Zero-point energy of ClSeI with the exact kinetic energy

In ClSeI, let ρ₁ and ρ₂ be the vectors from the central Se to Cl and I, in units of 2.187 and 2.532 Å, and θ the angle between them. Put uᵢ = 1/|ρᵢ|, zᵢ = 1 − uᵢ and d = cos θ + 0.233. With the commonest isotopes and the centre of mass removed, in cm⁻¹,

H = −0.1008∇₁² − 0.02072∇₂² − (0.21∇₁ + 0.1814∇₂)² + V₁ + V₂ + (0.1008u₁² + 0.02072u₂²)(165000d² + 17000d³) + W,
V₁ = 266000z₁² − 369000z₁³ + 20000000z₁⁶,
V₂ = 265000z₂² − 427000z₂³ + 30000000z₂⁶,
W = 67000z₁z₂ − 7000z₁u₁d − 6500z₂u₁d.

The potential was fitted to B3LYP/def2-TZVPP gradients near equilibrium, except for the sixth powers, which were added to keep each Vᵢ above most of its quadratic term. The rounded numbers define H. Bound the lowest of its levels E₀ ≤ E₁ ≤ … with zero angular momentum. All claims are about this model, not about experiment.

Bounds, including any figure marked "at least", are rounded outwards (lower ones down, upper ones up), and the coefficients of inequalities in the safe direction. Gaps and percentages come from the printed bounds.

Three steps lead to a solvable operator below H. The term with the sum of gradients is the central Se atom's kinetic energy, which is nonnegative and is dropped. By Sturm's theorem V₁ ≥ 219000z₁² and V₂ ≥ 216000z₂². And completing squares, 67000z₁z₂ ≥ −22600z₁² − 49700z₂², −7000z₁u₁d ≥ −8690z₁² − 14000·0.1008u₁²d² and −6500z₂u₁d ≥ −7490z₂² − 14000·0.1008u₁²d²; the bend on the other bond is lowered by the same 28000d², to match.

At zero angular momentum ψ depends only on the lengths ρᵢ and on c = cos θ, and on ρ₁ρ₂ψ each −∇ᵢ² acts as −∂²/∂ρᵢ² + uᵢ²L², with L² = −∂_c(1 − c²)∂_c. What is left therefore separates, since both bonds see the same angular operator L² + 137000d² + 17000d³. Its lowest levels λ are at least 359.13, 1077.71 and 1794.96, as found in Legendre polynomials with the potential among high degrees replaced by its minimum.

Each bond is then a Kratzer problem k(−∂²/∂ρ² + λu²) + Dz², with levels D(1 − g/n²) for g = D/k and n = v + ½ + √(g + λ + ¼), v = 0, 1, …. For Se–Cl, k = 0.1008 and D = 219000 − 22600 − 8690 = 187710, so g ≈ 1862200 and the lowest has n − √g ≈ 0.631671 and an energy of at least 173.65. For Se–I, k = 0.02072 and D = 216000 − 49700 − 7490 = 158810, so g ≈ 7664580 and the lowest has n − √g ≈ 0.564904 and an energy of at least 64.78. Adding the two bonds' energies at the same λ, for quanta (v₁, v₂, angular), gives E₀ ≥ 238.43 from (0, 0, 0), E₁ ≥ 325.61 from (0, 0, 1), E₂ ≥ 353.03 from (0, 1, 0) and E₃ ≥ 412.57 from (0, 0, 2) (500 ms).

That bound on E₀ is 133.2 under the best upper bound below, or 36% of E₀. In the best trial state below (uncertified), the central atom's kinetic energy accounts for 72.1 of it, the lowered stretching curves for 28.0 and the cross terms for 26.5; the other 6.6 is gained by relaxing the state.

Temple's inequality needs a bound on E₁ above E₀ ≈ 371.6, and 325.61 is below it. Call the separable operator H₀. The levels of H₀ + t(H − H₀) rise with t, so a lower bound at one t holds at all larger t, and for H. If at some t a level's Ritz value is under the known bound on the next, Lehmann's method bounds that level and all lower ones from below. Starting from the separable state (0, 0, 2), with 520 functions (29 s):

t | known | Ritz value of the level beneath, at this t | new bounds
0.2 | E₃ ≥ 412.57 | 407.2 | E₂ ≥ 407.1
0.46 | E₂ ≥ 407.1 | 403.3 | E₁ ≥ 403.3

Now take ρ₁^1356.3 exp(−1355ρ₁) ρ₂^2224.3 exp(−2223ρ₂) (1 − cos θ)^182(1 + cos θ)^114 times a polynomial in ρ₁, ρ₂ and cos θ. All integrals are rational multiples of its norm (4.3 s). The Ritz energy ε is an upper bound, and with E₁ ≥ 403.3 and the variance σ², Temple's lower bound is ε − σ²/(403.3 − ε), provided that the denominator is positive.

degree | functions | ε | σ² | Temple's bound | gap/E₀
0 | 1 | 379.3 | 3284 | 242.4 | 37%
2 | 10 | 372.0 | 304.4 | 362.2 | 2.6%
4 | 35 | 371.62 | 20.02 | 370.98 | 0.17%
6 | 84 | 371.603 | 0.9952 | 371.571 | 0.0086%
8 | 165 | 371.6023 | 0.04172 | 371.6009 | 0.00038%
10 | 286 | 371.602206 | 0.001592 | 371.602155 | 1.4×10⁻⁵%

So 371.602155 ≤ E₀ ≤ 371.602206 for ClSeI. The harmonic frequencies of this H are 390.583, 239.727 and 114.339, and half their sum, 372.3245, is too high by at least 0.72. The best state has ⟨z₁⟩ = 0.00158, ⟨z₂⟩ = 0.000839 and ⟨d⟩ = 5.5×10⁻⁵, uncertified.

Gaps and ratios use the printed bounds unless stated. Intermediate decimals and uncertified values are each rounded from full precision, but the half sum and the gain from relaxing use the printed ones. The final lower bound is the row of degree 10.